Counting the bound states of the well e^(−r) + 4e^(−3r/2)

In the continuum in three dimensions, H = −∇² + V(r) (ħ = 1, mass ½), with V(r) = −30(e^(−r) + 4e^(−3r/2)). For E = 0, −10 and −40, limit the number N(ℓ) of levels below E with angular momentum ℓ, and the total Σ(2ℓ + 1)N(ℓ).

Limits and their constants are rounded outwards to the digits shown (lower ones down, upper ones up), before being turned into whole counts. The tables' limits and the percentages come from the printed numbers.

In t = ln r, N(ℓ) counts the levels of −d²/dt² − q below −λ², where λ = ℓ + ½ and q = r²(E − V). At E = 0, q = 30r²(e^(−r) + 4e^(−1.5r)), which peaks at r ≈ 1.5. As q ≤ 43.53 ≤ 7.5², only ℓ ≤ 6 can count (Hardy). Each nodal interval needs its own share of ∫q₊^p dt, where q₊ = max(q, 0) (Bargmann for p = 1, otherwise Glaser–Martin–Grosse–Thirring):
∫q₊ dt = 250/3 ≈ 83.333, times 1/2, gives N ≤ 41.67/λ
∫q₊² dt = 376513/150 ≈ 2510.1, times 3/16, gives N ≤ 470.7/λ³
∫q₊⁴ dt ≈ 3324400, times 945/8192, gives N ≤ 383500/λ⁷
∫√q₊ dt ≈ 18.587, times 2/π, gives N ≤ 11.84, as V is monotonic (Calogero–Cohn)
Solvable wells in t, with y ∝ r^b, give both limits. Pöschl and Teller's c + Ay/(1 + y)² has ⌈(√(A + b²/4) − 2√(λ² − c))/b − ½⌉ levels. A negative count means none. Interval arithmetic proves:
(a) Aimed at ℓ = 4, y = (r/1.4)^(5/4) allows q ≥ −42.85 + 336y/(1 + y)², so N ≥ ⌈14.172 − 8√(λ² + 42.85)/5⌉.
(b) Aimed at ℓ = 0, y = (r/1.2)² allows q ≥ −2.94 + 160y/(1 + y)², so N ≥ ⌈5.844 − √(λ² + 2.94)⌉.
(c) Aimed at ℓ = 4, y = (r/1.4)² allows q ≤ 1.55 + 176y/(1 + y)², so N ≤ ⌈6.153 − √(λ² − 1.55)⌉ for λ² > 1.55.
(d) Aimed at ℓ = 0, y = (r/1.3)² allows q ≤ 0.16 + 200y/(1 + y)², so N ≤ ⌈6.589 − √(λ² − 0.16)⌉.
The table has the three integral limits that depend on λ, which are to be rounded down, and the lettered ones, which are to be rounded up. Then come the range that all the limits prove, Calogero and Cohn's included, and the true N from a validated node count.
ℓ | p=1 | p=2 | p=4 | (a) | (b) | (c) | (d) | proved | N
0 | 83.4 | 3770 | 49100000 | 3.66 | 4.05 | none | 6.29 | 5–7 | 6
1 | 27.8 | 140 | 22500 | 3.42 | 3.56 | 5.32 | 5.15 | 4–6 | 5
2 | 16.7 | 30.2 | 629 | 2.96 | 2.81 | 3.99 | 4.13 | 3–4 | 4
3 | 11.91 | 10.98 | 59.7 | 2.29 | 1.94 | 2.89 | 3.12 | 3 | 3
4 | 9.26 | 5.17 | 10.3 | 1.46 | 1.02 | 1.83 | 2.11 | 2 | 2
5 | 7.58 | 2.83 | 2.52 | 0.49 | 0.08 | 0.80 | 1.11 | 1 | 1
6 | 6.42 | 1.72 | 0.79 | −0.59 | −0.88 | −0.22 | 0.11 | 0 | 0
The total, 91, is bracketed by 5 + 12 + 15 + 21 + 18 + 11 = 82 and 7 + 18 + 20 + 21 + 18 + 11 = 95. For ℓ ≤ 6, Bargmann alone allows 557, and all the integrals 236. Numerically, as λ rises from ½, N drops at λ ≈ 0.6993, 1.9253, 3.0496, 4.1130, 5.1345 and 6.1248. These have Σλ ≈ 21.0465 and Σλ³ ≈ 470.541, which are 51% and 99.97% of their Lieb–Thirring limits, 41.67 and 470.7.

At E = −10, q = 10r²(−1 + 3e^(−r) + 12e^(−1.5r)), which peaks at r ≈ 1.1 and vanishes at 2.00. As q ≤ 27.94 ≤ 5.5², only ℓ ≤ 4 can count. The integrals are about 40.532, 791.62, 435910 and 11.241, so N ≤ 20.27/λ, 148.43/λ³, 50290/λ⁷ and 7.16.
Morse's c + A(2y − y²) has ⌈(√A − √(λ² − c))/|b| − ½⌉ levels.
(a) Aimed at ℓ = 3, y = (r/1.1)^(5/4) allows q ≥ −2.7 + 30(2y − y²), so N ≥ ⌈3.881 − 4√(λ² + 2.7)/5⌉.
(b) Aimed at ℓ = 0, y = (r/1.1)^(3/2) allows q ≥ −0.31 + 28(2y − y²), so N ≥ ⌈3.027 − 2√(λ² + 0.31)/3⌉.
(c) Aimed at ℓ = 3, y = (r/0.95)³ allows q ≤ 5.7 + 100y/(1 + y)², so N ≤ ⌈2.871 − 2√(λ² − 5.7)/3⌉ for λ² > 5.7.
(d) Aimed at ℓ = 0, y = (r/0.94)² allows q ≤ 0.01 + 116y/(1 + y)², so N ≤ ⌈4.909 − √(λ² − 0.01)⌉.
ℓ | p=1 | p=2 | p=4 | (a) | (b) | (c) | (d) | proved | N
0 | 40.6 | 1190 | 6440000 | 2.50 | 2.52 | none | 4.42 | 3–5 | 3
1 | 13.6 | 43.98 | 2950 | 2.10 | 1.96 | none | 3.42 | 3–4 | 3
2 | 8.11 | 9.50 | 82.4 | 1.48 | 1.31 | 2.38 | 2.42 | 2–3 | 2
3 | 5.80 | 3.47 | 7.82 | 0.78 | 0.66 | 1.17 | 1.42 | 1–2 | 1
4 | 4.51 | 1.63 | 1.35 | 0.04 | 0.004 | 0.33 | 0.42 | 1 | 1
The total, 38, is bracketed by 3 + 9 + 10 + 7 + 9 = 38 and 5 + 12 + 15 + 14 + 9 = 55.

At E = −40, q = 10r²(−4 + 3e^(−r) + 12e^(−1.5r)), which peaks at r ≈ 0.58 and vanishes at 0.958. As q ≤ 9.11 ≤ 3.5², only ℓ ≤ 2 can count. The integrals are about 11.555, 72.248, 4180.5 and 5.7572, so N ≤ 5.778/λ, 13.55/λ³, 482.3/λ⁷ and 3.67.
(a) Aimed at ℓ = 0, y = (r/0.58)^(3/2) allows q ≥ −0.46 + 9.3(2y − y²), so N ≥ ⌈1.533 − 2√(λ² + 0.46)/3⌉.
(b) Aimed at ℓ = 2, y = (r/0.57)³ allows q ≤ 2.24 + 27.6y/(1 + y)², so N ≤ ⌈1.322 − 2√(λ² − 2.24)/3⌉ for λ² > 2.24.
(c) Aimed at ℓ = 0, y = (r/0.45)^(5/2) allows q ≤ 0.08 + 44y/(1 + y)², so N ≤ ⌈2.200 − 4√(λ² − 0.08)/5⌉.
ℓ | p=1 | p=2 | p=4 | (a) | (b) | (c) | proved | N
0 | 11.6 | 109 | 61800 | 0.97 | none | 1.88 | 1–2 | 2
1 | 3.86 | 4.02 | 28.3 | 0.43 | 1.26 | 1.03 | 1–2 | 1
2 | 2.32 | 0.87 | 0.80 | −0.20 | −0.01 | 0.22 | 0 | 0
The total, 5, is bracketed by 1 + 3 = 4 and 2 + 6 = 8.